A rotor, row by row in Fourier space

(a) A particle on a ring has H = p² + V on 2π-periodic functions, with p = −i d/dθ and V = −4 cos θ + (1/2) cos 2θ. Enclose its lowest energy E₀.
(b) As in (a), with V = −10 cos θ + (1/2) cos 2θ.

Bounds are rounded outwards (lower ones down, upper ones up). Gaps and percentages come from the rounded numbers as printed.

(a) On e^(inθ), H has the diagonal dₙ = n², with −2 at distance 1 and 1/4 at distance 2. For weights wₙ > 0, 2|ab| ≤ ta² + b²/t with t = wₘ/wₙ on each link shows that H ≥ E if (dₙ − E)wₙ ≥ Σ|Hₙₘ|wₘ, summed over m ≠ n, in every row. Start from w = 1 and raise the weights to the least integers that work.

For E = −3 the weights are 2, 5, 7, 5, 2 at n = −2, …, 2, and by symmetry half the rows suffice:
  n = 0: 3·7 = 21 ≥ 2(5 + 5) + (1/4)(2 + 2) = 21
  n = 1: 4·5 = 20 ≥ 2(7 + 2) + (1/4)(5 + 1) = 39/2
  n = 2: 7·2 = 14 ≥ 2(5 + 1) + (1/4)(7 + 1) = 14
Further out w = 1, the left side is at least 12 and the right at most 15/2. So E₀ ≥ −3.

For E = −35/12 the weights are 3, 12, 32, 46, 32, 12, 3 at n = −3, …, 3, and by symmetry half the rows suffice:
  n = 0: (35/12)·46 = 805/6 ≥ 2(32 + 32) + (1/4)(12 + 12) = 134
  n = 1: (47/12)·32 = 376/3 ≥ 2(46 + 12) + (1/4)(32 + 3) = 499/4
  n = 2: (83/12)·12 = 83 ≥ 2(32 + 3) + (1/4)(46 + 1) = 327/4
  n = 3: (143/12)·3 = 143/4 ≥ 2(12 + 1) + (1/4)(32 + 1) = 137/4
Further out w = 1, the left side is at least 227/12 and the right at most 45/4. So E₀ ≥ −35/12 > −2.917.

The amplitudes 1, 4, 6, 4, 1 from n = −2 give E₀ ≤ [4 + 16 + 16 + 4 − 4(4 + 24 + 24 + 4) + (1/2)(6 + 16 + 6)]/(1 + 16 + 36 + 16 + 1) = −17/7 < −2.428.

So −2.917 ≤ E₀ ≤ −2.428, a gap of 46% of the zero-point energy (1.06). Numerically (uncertified) E₀ ≈ −2.4358. On the same scale the lower bounds −3.000 and −2.917 miss it by 53% and 45%, and the upper by 0.74%. Weights ignore the links' signs, and so can't pass about −2.896, the numerical level with every link made negative.

(b) On e^(inθ), H has the diagonal dₙ = n², with −5 at distance 1 and 1/4 at distance 2.

For E = −17/2 the weights are 2, 5, 9, 11, 9, 5, 2 at n = −3, …, 3, and by symmetry half the rows suffice:
  n = 0: (17/2)·11 = 187/2 ≥ 5(9 + 9) + (1/4)(5 + 5) = 185/2
  n = 1: (19/2)·9 = 171/2 ≥ 5(11 + 5) + (1/4)(9 + 2) = 331/4
  n = 2: (25/2)·5 = 125/2 ≥ 5(9 + 2) + (1/4)(11 + 1) = 58
  n = 3: (35/2)·2 = 35 ≥ 5(5 + 1) + (1/4)(9 + 1) = 65/2
Further out w = 1, the left side is at least 49/2 and the right at most 33/2. So E₀ ≥ −17/2 = −8.5.

For E = −41/5 the weights are 2, 7, 20, 39, 49, 39, 20, 7, 2 at n = −4, …, 4, and by symmetry half the rows suffice:
  n = 0: (41/5)·49 = 2009/5 ≥ 5(39 + 39) + (1/4)(20 + 20) = 400
  n = 1: (46/5)·39 = 1794/5 ≥ 5(49 + 20) + (1/4)(39 + 7) = 713/2
  n = 2: (61/5)·20 = 244 ≥ 5(39 + 7) + (1/4)(49 + 2) = 971/4
  n = 3: (86/5)·7 = 602/5 ≥ 5(20 + 2) + (1/4)(39 + 1) = 120
  n = 4: (121/5)·2 = 242/5 ≥ 5(7 + 1) + (1/4)(20 + 1) = 181/4
Further out w = 1, the left side is at least 166/5 and the right at most 17. So E₀ ≥ −41/5 = −8.2.

The amplitudes 1, 3, 7, 9, 7, 3, 1 from n = −3 give E₀ ≤ [9 + 36 + 49 + 49 + 36 + 9 − 10(3 + 21 + 63 + 63 + 21 + 3) + (1/2)(7 + 27 + 49 + 27 + 7)]/(1 + 9 + 49 + 81 + 49 + 9 + 1) = −2987/398 < −7.505.

So −8.200 ≤ E₀ ≤ −7.505, a gap of 35% of the zero-point energy (1.98). Numerically (uncertified) E₀ ≈ −7.5225. On the same scale the lower bounds −8.500 and −8.200 miss it by 49% and 34%, and the upper by 0.88%. Weights ignore the links' signs, and so can't pass about −8.145, the numerical level with every link made negative.